Whole electrons as constraints: triplet BAs as its bond stretches, (6e, 7o)

The bond length is set to r = 1.85, 3.7, 4.6 and 5.9 Å. At each point H is the Coulomb Hamiltonian of 6 electrons in the 7 active orbitals of a ³A₂ CASSCF/cc-pVDZ solution, with 16 inner orbitals (9 a₁, 1 a₂, 3 b₁, 3 b₂) kept full. The orbitals are instead those of ³B₂ at 1.85 Å. This finite model is defined by its integrals in double precision, and its lower bounds say nothing about the continuum.

The active orbitals are rotated to diagonalize their Löwdin population on one side of the bond, A (B), assigned to A if that exceeds ½, and made natural within each side. At 5.9 Å, A has orbitals 1, 2, 3 and 4 of these (C2v labels):
1 (a₁): B 2sσ
2 (a₁): B 2pσ
3 (b₁): B 2pπ
4 (b₂): B 2pπ
5 (a₁): As 4pσ
6 (b₁): As 4pπ
7 (b₂): As 4pπ

E(r) is H's lowest triplet eigenvalue, in millihartree (mEh) from −2258.801 hartree, and the stretching energy is E(5.9 Å) − E(1.85 Å). Do the density-matrix lower bounds share out fractions of an electron, and what does it buy to forbid that?

Energy bounds are rounded outwards (lower ones down, upper ones up). The gaps and percentages that follow come from the printed numbers.

⟨H⟩ is linear in the one- and two-electron density matrices (the moments), so its minimum under conditions that every state obeys is a lower bound, here certified in interval arithmetic. The minimizing moments are called the optimum. With annihilators a, occupations n = a†a and their total N, ⟨B†B⟩ ≥ 0 for any linear combination B of monomials aa (D), a†a† (Q) or a†a (G). For aaa (T1) or a†aa (T2), the three-electron terms cancel in ⟨B†B + BB†⟩ ≥ 0. With S_z = S = 1, the sum rules are ⟨X(N↑ − 4)⟩ = ⟨X(N↓ − 2)⟩ = ⟨XS₊⟩ = 0 for X = 1 or a†a.

A count K, meaning a sum of occupations with integer coefficients, has integer eigenvalues, so ⟨(K − j)(K − j − 1)⟩ ≥ 0 for every whole j. This cut is linear in the moments. It says that if ⟨K⟩ has the fractional part f, then K's variance is at least f(1 − f), where G only asks for 0.

Full CI gives a numerically exact trial state Ψ, and a stretching energy of 74.091 mEh. Each lower bound below is followed by its gap to the trial energy, as a share of that. N_A counts the active electrons on A, and is listed by its mean and variance (rounded and uncertified).
r | E ≤ | N_A in Ψ | E ≥ by DQG | its N_A | E ≥ by DQG+T1+T2 | its N_A
1.85 Å | 0.386 | 2.952, 0.632 | −12.86 (18%) | 2.963, 0.576 | −0.599 (1.3%) | 2.953, 0.622
3.7 Å | 71.077 | 2.982, 0.051 | 61.21 (13%) | 2.967, 0.051 | 70.943 (0.18%) | 2.981, 0.050
4.6 Å | 74.036 | 2.998, 0.006 | 64.84 (12%) | 2.992, 0.007 | 73.583 (0.61%) | 2.997, 0.006
5.9 Å | 74.477 | 3.000, 0.000 | 65.50 (12%) | 2.999, 0.001 | 73.981 (0.67%) | 2.999, 0.000
At 5.9 Å neither optimum clearly breaks the cut for N_A, but other counts can still be too sharp.

At 5.9 Å, Ψ has the leading weights |2100111⟩ 0.946, |0120111⟩ 0.027, |0102111⟩ 0.027 (digits are occupations), and the mean occupations 1.89, 1.00, 0.05, 0.05, 1.00, 1.00, 1.00. The DQG optimum has 1.82, 0.92, 0.13, 0.13, 1.00, 1.00, 1.00. A search over coefficients 0 and ±1 now adds, at first one at a time, cuts that are violated by over 0.001 (n with no arrow counts both spins). Each line describes the optimum under the cuts above it, only the first few are shown, and a sum marked ≈ was taken before rounding. From DQG, each line's cut is the best of up to six tried.

From DQG, where E ≥ 65.50:
K = n₁↓ + n₂↑ + n₃↑ + n₄↑ + n₅↑ + n₆↑ + n₇↑ − n₁↑ − n₂↓ − n₃↓ − n₄↓ has the mean 2.300 and the variance 0.113, below 0.300×0.700 = 0.210 (in Ψ, 2.250 and 0.188). Imposing ⟨(K − 2)(K − 3)⟩ ≥ 0 gives E ≥ 65.86, with 4.0% of the gap closed.
K = n₁↓ + n₂ + n₅ − n₁↑ has the mean 1.923 and the variance 0.039, below 0.923×0.077 = 0.071 (in Ψ, 2.000 and 0.000). Imposing ⟨(K − 1)(K − 2)⟩ ≥ 0 gives E ≥ 65.88, with 4.2% of the gap closed so far.
K = n₁↑ + n₃↑ + n₄↓ + n₅ − n₁↓ − n₄↑ has the mean 1.078 and the variance 0.042, below 0.078×0.922 = 0.072 (in Ψ, 1.027 and 0.027). Imposing ⟨(K − 1)(K − 2)⟩ ≥ 0 gives E ≥ 65.90, with 4.5% of the gap closed so far.

At 3.7 Å, the orbitals are 1 [B 2sσ, a₁], 2 [B 2pσ, a₁], 3 [B 2pπ, b₁], 4 [B 2pπ, b₂], 5 [As 4pσ, a₁], 6 [As 4pπ, b₁] and 7 [As 4pπ, b₂], with the first 4 on A. Ψ has the leading weights |2100111⟩ 0.896, |2000211⟩ 0.030, |0120111⟩ 0.026, |0102111⟩ 0.026, and the mean occupations 1.89, 0.98, 0.06, 0.06, 1.02, 1.00, 1.00. The DQG optimum has 1.82, 0.89, 0.13, 0.13, 1.03, 1.00, 1.00.

From DQG, where E ≥ 61.21:
K = n₁↓ + n₂↑ + n₃↑ + n₄↑ + n₅↑ + n₆↑ + n₇↑ − n₁↑ − n₂↓ − n₃↓ − n₄↓ has the mean 2.337 and the variance 0.161, below 0.337×0.663 = 0.223 (in Ψ, 2.277 and 0.208). Imposing ⟨(K − 2)(K − 3)⟩ ≥ 0 gives E ≥ 61.51, with 3.0% of the gap closed.
K = n₁↓ + n₂ + n₅ − n₁↑ has the mean 1.916 and the variance 0.042, below 0.916×0.084 = 0.077 (in Ψ, 2.001 and 0.004). Imposing ⟨(K − 1)(K − 2)⟩ ≥ 0 gives E ≥ 61.56, with 3.5% of the gap closed so far.
K = n₁↑ + n₃↓ + n₄↑ has the mean 1.040 and the variance 0.019, below 0.040×0.960 = 0.038 (in Ψ, 1.000 and 0.002). Imposing ⟨(K − 1)(K − 2)⟩ ≥ 0 gives E ≥ 61.59, with 3.9% of the gap closed so far.
K = n₁↑ + n₄↓ − n₁↓ has the mean 0.074 and the variance 0.052, below 0.074×0.926 = 0.069 (in Ψ, 0.029 and 0.030). Imposing ⟨K(K − 1)⟩ ≥ 0 gives E ≥ 61.65, with 4.5% of the gap closed so far.

The lower bounds after up to 108 such cuts each (at most 12 a round), with the share of each gap that the cut for N_A alone closes, and that all of them close (– if the search found none violated by over 0.001 at the start, or there was no gap):
r | DQG and cuts | N_A alone | all cuts | DQG+T1+T2 and cuts | N_A alone | all cuts
1.85 Å | −12.54 (17%) | – | 2.4% | −0.599 (1.3%) | – | –
3.7 Å | 61.86 (12%) | – | 6.6% | 70.943 (0.18%) | – | –
4.6 Å | 65.53 (11%) | – | 7.5% | 73.583 (0.61%) | – | –
5.9 Å | 66.18 (11%) | – | 7.6% | 73.981 (0.67%) | – | –

At 5.9 Å, DQG with cuts (34 s, the whole search included) is still looser than DQG+T1+T2 without (8.3 s). In this orbital space the stretching energy is at least 65.50 − 0.386 = 65.114 mEh by DQG, and at least 73.981 − 0.386 = 73.595 by DQG+T1+T2.